Freezing one spin at a time: a lower bound for the dianion of m-divinylbenzene in the Hubbard model

The neutral parent is C₁₀H₁₀, with the SMILES C=Cc1cccc(C=C)c1. Its 10 carbons, numbered in that order, have one π orbital each, and the 10 bonds are 1–2–…–9, 3–10 and 7–10. The Hamiltonian is H = −t Σ hᵢⱼ + U Σ nᵢ↑nᵢ↓, where hᵢⱼ = Σσ (c†ᵢσ cⱼσ + h.c.) hops along a bond. Here t = 1 and U = 1, so energies are in units of t.

We bound E₀, the lowest energy of this finite lattice model with 12 π electrons, from below using only 10×10 matrices.

Bounds are rounded outwards (lower ones down, upper ones up), unless marked “about”. Gaps and percentages come from the printed numbers.

The Hückel levels are ±2.222, ±1.618, ±1.240, ±0.726 and ±0.618, so 12 free electrons close a shell below a gap of 0.108. Minimizing the one-body part and the interaction separately gives about −9.61. From above, the best determinant found, with Sᶻ = 1, gives −8.018 and a Lanczos vector of spin 0 over 44,100 determinants gives E₀ ≤ −8.147, a correlation energy of 0.129.

Every multiplet has a state with six electrons of each spin. Write H = H↑ + H↓, where H↑ has the up spins' one-body terms and half of the interaction. The down electrons don't move in H↑ (a Falicov–Kimball model), so its minimum is found by freezing them on six atoms, raising those by 0.5, and filling the lowest six levels. H↓ has the same minimum. There are 210 patterns, in 110 symmetry classes, and all were bounded in interval arithmetic in 0.01 s. These are the lowest eight and the highest two. A bond is cut if just one of its ends holds a frozen electron.

frozen on | equivalent patterns | bonds cut | moving electrons there | energy ≥
{2, 3, 5, 7, 8, 10} | 1 | 6 | 2.98 | −4.2423
{1, 2, 3, 5, 7, 10} | 2 | 5 | 2.99 | −4.2279
{1, 2, 3, 5, 6, 7} | 2 | 5 | 2.97 | −4.2153
{1, 2, 3, 5, 8, 10} | 2 | 6 | 3.04 | −4.2146
{1, 2, 3, 4, 5, 7} | 2 | 5 | 2.96 | −4.2054
{2, 3, 5, 6, 7, 10} | 2 | 4 | 3.04 | −4.2023
{2, 3, 4, 5, 7, 10} | 2 | 4 | 3.03 | −4.2012
{2, 3, 5, 6, 8, 10} | 2 | 7 | 3.05 | −4.2008
{1, 2, 4, 6, 9, 10} | 2 | 8 | 3.45 | −3.9976
{1, 3, 4, 6, 9, 10} | 2 | 7 | 3.45 | −3.9971

With {2, 3, 5, 7, 8, 10} frozen, the filled levels are −1.868, −1.281, −0.955, −0.500, −0.420 and 0.781, and the next is 1.060. Before rounding, the filled levels add up to the table's first energy, so E₀ ≥ 2×(−4.2423) = −8.4846. That closes 77% of the distance from −9.61 to the upper bound and leaves 262% of the correlation energy.

Nothing yet makes the frozen and the moving electrons share one density, as the two spins do at Sᶻ = 0 in any multiplet. Adding Σ wᵢ(nᵢ↑ − nᵢ↓) to H↑ and subtracting it from H↓ leaves H unchanged, and keeps the halves mirror images. A moving electron now pays wᵢ and a frozen one −wᵢ. The table gives mean densities per spin and atom for the pattern above, each rounded on its own, and tuned values of w, with w₁ = 0.

equivalent atoms | frozen | moving | trial state | w
1, 9 | 0 | 0.77 | 0.65 | 0
2, 8 | 1 | 0.50 | 0.59 | −0.09
3, 7 | 1 | 0.55 | 0.57 | −0.09
4, 6 | 0 | 0.74 | 0.65 | −0.05
5 | 1 | 0.42 | 0.53 | −0.1
10 | 1 | 0.47 | 0.54 | −0.06

lowest patterns now | bonds cut | filled levels' sum ≥ | Σw over the pattern | energy ≥
{1, 2, 5, 8, 9, 10} | 6 | −4.5007 | −0.34 | −4.1607
{1, 2, 3, 4, 6, 7} | 5 | −4.5306 | −0.37 | −4.1606
{1, 2, 3, 4, 6, 10} | 4 | −4.4996 | −0.34 | −4.1596
{1, 3, 4, 6, 7, 10} | 5 | −4.4961 | −0.34 | −4.1561
{1, 3, 4, 5, 6, 7} | 5 | −4.5360 | −0.38 | −4.1560
{1, 2, 3, 5, 6, 10} | 4 | −4.5458 | −0.39 | −4.1558

So E₀ ≥ 2×(−4.1607) = −8.3214, and the gap shrinks by 48%, to 135% of the correlation energy. For other U and electron numbers N the same steps give:

U | N | a lowest pattern at w = 0 | bonds cut | E₀ ≥ | with tuned w | E₀ ≤ (determinant)
−4 | 12 | {1, 2, 4, 6, 8, 10} | 9 | −30.047 | −29.845 | −28.213
0.5 | 12 | {2, 3, 5, 7, 8, 10} | 6 | −10.012 | −9.907 | −9.789
2 | 12 | {2, 3, 5, 7, 8, 10} | 6 | −5.624 | −5.384 | −4.578
4 | 12 | {1, 2, 3, 4, 5, 7} | 5 | −0.490 | −0.168 | 1.752
8 | 12 | {2, 3, 4, 5, 6, 7} | 4 | 8.504 | 8.999 | 11.525
16 | 12 | {2, 3, 4, 6, 7, 10} | 4 | 25.136 | 25.578 | 28.054
1 | 10 | {1, 3, 5, 7, 9} | 10 | −10.645 | −10.645 | −10.347
1 | 14 | {2, 3, 4, 5, 6, 7, 8} | 4 | −5.751 | −5.372 | −5.183